Entropy of the four-colouring problem on a two-dimensional net with coordination 3 and 4

The infinite net has sites A, B and C in each cell (x,y). The bonds are A–B, A–C, A–C(0,−1), B–B(1,0), B–C and their translates, where a bare letter means cell 0. Each site has one of the colours a, b, c, d, and δᵢⱼ is 1 for equal colours and 0 otherwise. The Boltzmann weight has a factor (1 − δᵢⱼ) for each bond. Z sums these weights on a box of N sites with free boundaries. Bound p = lim (ln Z)/N, the entropy per site.

Bounds are rounded outwards (lower ones down, upper ones up). Gaps and percentages come from the printed numbers.

Label sublattices by x mod 2, and give the states a, b, c, d independent probabilities (0, 0, 1/2, 1/2) on A; (0, 1, 0, 0) on B₀ and C₁; (1, 0, 0, 0) on B₁ and C₀, which breaks no exclusion. No state has an entropy above p, so p ≥ 0.2310.

Order the sites by y, then x, then letter, and write the weight as a product of one factor W per site, which depends on that site and on a few earlier ones, its shield. Summing over the last site turns its W into a number R(shield), and so on backwards, so each site multiplies Z by between min R and max R. Moving a positive factor from some sites in one W to their translates in another leaves p unchanged, and can make R more even. Each site is numbered 0, and its shield 1, 2, … is the first k of its list, but always includes those before the semicolon, with which it interacts.
A: C(0,−1); B(−1,0), C(1,−1), C(2,−1), C(−1,0), C(3,−1), C(−2,0), C(4,−1)
B: A, B(−1,0); C(1,−1), C(2,−1), C(3,−1), C(−1,0), C(4,−1), C(−2,0)
C: B, A; C(−1,0), C(−2,0), C(1,−1), C(−3,0), C(2,−1), C(−4,0)
Shield states are listed up to permuting the colours. States that break an exclusion within the shield cannot occur, and are left out.

With nothing moved, only the sites that interact with site 0 matter.
A: W = (1 − δ₀₁), and R = 3 always.
B: W = (1 − δ₀₁)(1 − δ₀₂), so R(aa) = 3, R(ab) = 2.
C: With the exclusion already obeyed on 1–2, W = (1 − δ₀₁)(1 − δ₀₂), and R = 2 always.
Hence 3 × 2 × 2 ≤ e^(3p) ≤ 3 × 3 × 2, and 0.828 ≤ p ≤ 0.964.

At k = 2, move factors from 1,2 of B to 0,2 of A.
A: W = (1 − δ₀₁) · (3/2)^δ₀₂, so R(aa) = 3, R(ab) = 3/2 + 2 = 7/2.
B: W = (1 − δ₀₁)(1 − δ₀₂) · (2/3)^δ₁₂, and R = 3×2/3 = 2 always.
C: With the exclusion already obeyed on 1–2, W = (1 − δ₀₁)(1 − δ₀₂), and R = 2 always.
Hence 3 × 2 × 2 ≤ e^(3p) ≤ 7/2 × 2 × 2, and 0.828 ≤ p ≤ 0.880.

At k = 3, move factors from 1,2 of A to 3,0 of B and 1,2 of B to 0,2 of A.
A: W = (1 − δ₀₁) · (7/6)^δ₁₂ · (3/2)^δ₀₂, and R = 3×7/6 = 7/2 always.
B: W = (1 − δ₀₁)(1 − δ₀₂) · (6/7)^δ₀₃ · (2/3)^δ₁₂, so R(aaa) = R(aba) = R(abb) = 3×2/3 = 2, R(aab) = 4/7 + 2×2/3 = 40/21, R(abc) = 6/7 + 1 = 13/7.
C: With the exclusion already obeyed on 1–2, W = (1 − δ₀₁)(1 − δ₀₂), and R = 2 always.
Hence 7/2 × 13/7 × 2 ≤ e^(3p) ≤ 7/2 × 2 × 2, and 0.854 ≤ p ≤ 0.880.

Next, arbitrary moved factors are optimized for each side separately, the lower one by a local search. The upper bound is then the Markov entropy decomposition, which replaces the entropy per site by that of a site given its shield. Gaps are relative to Δ ≈ 0.868, the midpoint of the best bounds.
k | shield states | p ≥ | p ≤ | gap/Δ | time
1 | 4 | 0.828 | 0.964 | 16% | 0.08 s
2 | 5 | 0.828 | 0.880 | 6.0% | 0.08 s
3 | 13 | 0.861 | 0.880 | 2.2% | 0.09 s
4 | 40 | 0.8642 | 0.8708 | 0.76% | 0.1 s
5 | 123 | 0.8655 | 0.8707 | 0.60% | 0.1 s
6 | 408 | 0.8667 | 0.8692 | 0.29% | 0.3 s
7 | 1,584 | 0.8669 | 0.8685 | 0.18% | 1 s
8 | 6,240 | 0.86730 | 0.86807 | 0.089% | 27 s

Adding C(1,−1) for A, C(1,−1) for B and C(−1,0) for C at k = 3 divides the gap by 2.7, while adding C(−1,0) for A, C(3,−1) for B and C(1,−1) for C at k = 5 removes 21% of it. The Bethe approximation, 0.9068, lies 4.5% of Δ above the best upper bound. At k = 6, the upper bound is 0.964 with nothing moved, no better with one-site factors, 0.8739 with pairs, 0.8693 with triples and 0.8692 with four-site factors, as with all factors.